Euler–Rayleigh sums for a finite-range well in two dimensions

(a) A particle in two dimensions has H = p² − λv, with ħ = 1, v = (1 − r)(1 + 2r) for r < 1 and v = 0 beyond. Enclose the coupling λ₁ above which it has a negative level with angular momentum ℓ = 1. Also bound the next such coupling λ₂ with the same symmetry.
(b) As in (a), with v = (1 − r)(1 + 3r) in place of (1 − r)(1 + 2r).
(c) As in (a), with v = (1 − r)(1 + 4r) in place of (1 − r)(1 + 2r).

Bounds are rounded outwards (lower ones down, upper ones up). Gaps and percentages come from the rounded numbers as printed.

(a) Writing ψ = re^(iθ)f(r) makes f a radial function in 4 dimensions, with ∇²f = f″ + 3f′/r and weight r³. At zero energy f ∝ 1/r² outside, so f′(1) = −2f(1). The regular solution of −∇²f = λvf is Σ(−λ)ᵏfₖ, with f₀ = 1, and each rⁿ in vfₖ puts rⁿ⁺²/((n + 2)(n + 4)) into fₖ₊₁. With cₖ = fₖ(1) + fₖ′(1)/2, Σ(−λ)ᵏcₖ is entire of order ½ and equals Π(1 − λ/λⱼ). Newton's identities give sₖ = Σλⱼ⁻ᵏ, and sₖ^(−1/k) < λ₁ < sₖ₋₁/sₖ.

Order 1:
  f₁ = r²/8 + r³/15 − r⁴/12
  c₁ = 1/4 + 1/6 − 1/4 = 1/6
  s₁ = c₁ = 1/6
so λ₁ ≥ 6.

Order 2:
  f₂ = r⁴/192 + 23r⁵/4200 − r⁶/180 − 13r⁷/3780 + r⁸/480
  c₂ = 1/64 + 23/1200 − 1/45 − 13/840 + 1/96 = 757/100800
  s₂ = c₁s₁ − 2c₂ = 1/36 − 757/50400 = 643/50400
so λ₁ ≥ 8.85 and λ₁ ≤ 13.07.

Order 3:
  f₃ = r⁶/9216 + 359r⁷/2116800 − 529r⁸/4032000 − 377r⁹/1871100 + 59r¹⁰/725760 + 271r¹¹/4324320 − r¹²/40320
  c₃ = 1/2304 + 359/470400 − 529/806400 − 377/340200 + 59/120960 + 271/665280 − 1/5760 = 259079/1676505600
  s₃ = c₁s₂ − c₂s₁ + 3c₃ = 643/302400 − 757/604800 + 259079/558835200 = 29915/22353408
so λ₁ ≥ 9.074 and λ₁ ≤ 9.534.

So 9.074 ≤ λ₁ ≤ 9.534, a gap of 5.1% of λ₁ itself. Numerically (uncertified) λ₁ ≈ 9.1062. On the same scale the lower bounds 6.000, 8.850 and 9.074 miss it by 34%, 2.8% and 0.35%, and the upper bounds 13.070 and 9.534 by 44% and 4.7%.

Removing the first term from s₂, which works best, gives λ₂ ≥ (643/50400 − 1/9.534²)^(−1/2) ≥ 23.8, against about 42.7 (uncertified).

(b) Order 1:
  f₁ = r²/8 + 2r³/15 − r⁴/8
  c₁ = 1/4 + 1/3 − 3/8 = 5/24
  s₁ = c₁ = 5/24
so λ₁ ≥ 4.8.

Order 2:
  f₂ = r⁴/192 + 23r⁵/2100 − 7r⁶/1440 − 13r⁷/1260 + 3r⁸/640
  c₂ = 1/64 + 23/600 − 7/360 − 13/280 + 3/128 = 2323/201600
  s₂ = c₁s₁ − 2c₂ = 25/576 − 2323/100800 = 57/2800
so λ₁ ≥ 7 and λ₁ ≤ 10.24.

Order 3:
  f₃ = r⁶/9216 + 359r⁷/1058400 + 143r⁸/8064000 − 1333r⁹/2494800 − 11r¹⁰/967680 + 271r¹¹/960960 − 3r¹²/35840
  c₃ = 1/2304 + 359/235200 + 143/1612800 − 1333/453600 − 11/161280 + 271/147840 − 3/5120 = 3233/11176704
  s₃ = c₁s₂ − c₂s₁ + 3c₃ = 19/4480 − 2323/967680 + 3233/3725568 = 201797/74511360
so λ₁ ≥ 7.174 and λ₁ ≤ 7.517.

So 7.174 ≤ λ₁ ≤ 7.517, a gap of 4.8% of λ₁ itself. Numerically (uncertified) λ₁ ≈ 7.1972. On the same scale the lower bounds 4.800, 7.000 and 7.174 miss it by 33%, 2.7% and 0.32%, and the upper bounds 10.240 and 7.517 by 42% and 4.4%.

Removing the first term from s₂, which works best, gives λ₂ ≥ (57/2800 − 1/7.517²)^(−1/2) ≥ 19.3, against about 34.8 (uncertified).

(c) Order 1:
  f₁ = r²/8 + r³/5 − r⁴/6
  c₁ = 1/4 + 1/2 − 1/2 = 1/4
  s₁ = c₁ = 1/4
so λ₁ ≥ 4.

Order 2:
  f₂ = r⁴/192 + 23r⁵/1400 − r⁶/720 − 13r⁷/630 + r⁸/120
  c₂ = 1/64 + 23/400 − 1/180 − 13/140 + 1/24 = 1651/100800
  s₂ = c₁s₁ − 2c₂ = 1/16 − 1651/50400 = 1499/50400
so λ₁ ≥ 5.79 and λ₁ ≤ 8.41.

Order 3:
  f₃ = r⁶/9216 + 359r⁷/705600 + 341r⁸/1008000 − 2281r⁹/2494800 − 121r¹⁰/302400 + 271r¹¹/360360 − r¹²/5040
  c₃ = 1/2304 + 359/156800 + 341/201600 − 2281/453600 − 121/50400 + 271/55440 − 1/720 = 135479/279417600
  s₃ = c₁s₂ − c₂s₁ + 3c₃ = 1499/201600 − 1651/403200 + 135479/93139200 = 111659/23284800
so λ₁ ≥ 5.93 and λ₁ ≤ 6.203.

So 5.930 ≤ λ₁ ≤ 6.203, a gap of 4.6% of λ₁ itself. Numerically (uncertified) λ₁ ≈ 5.9480. On the same scale the lower bounds 4.000, 5.790 and 5.930 miss it by 33%, 2.7% and 0.30%, and the upper bounds 8.410 and 6.203 by 41% and 4.3%.

Removing the first term from s₂, which works best, gives λ₂ ≥ (1499/50400 − 1/6.203²)^(−1/2) ≥ 16.3, against about 29.3 (uncertified).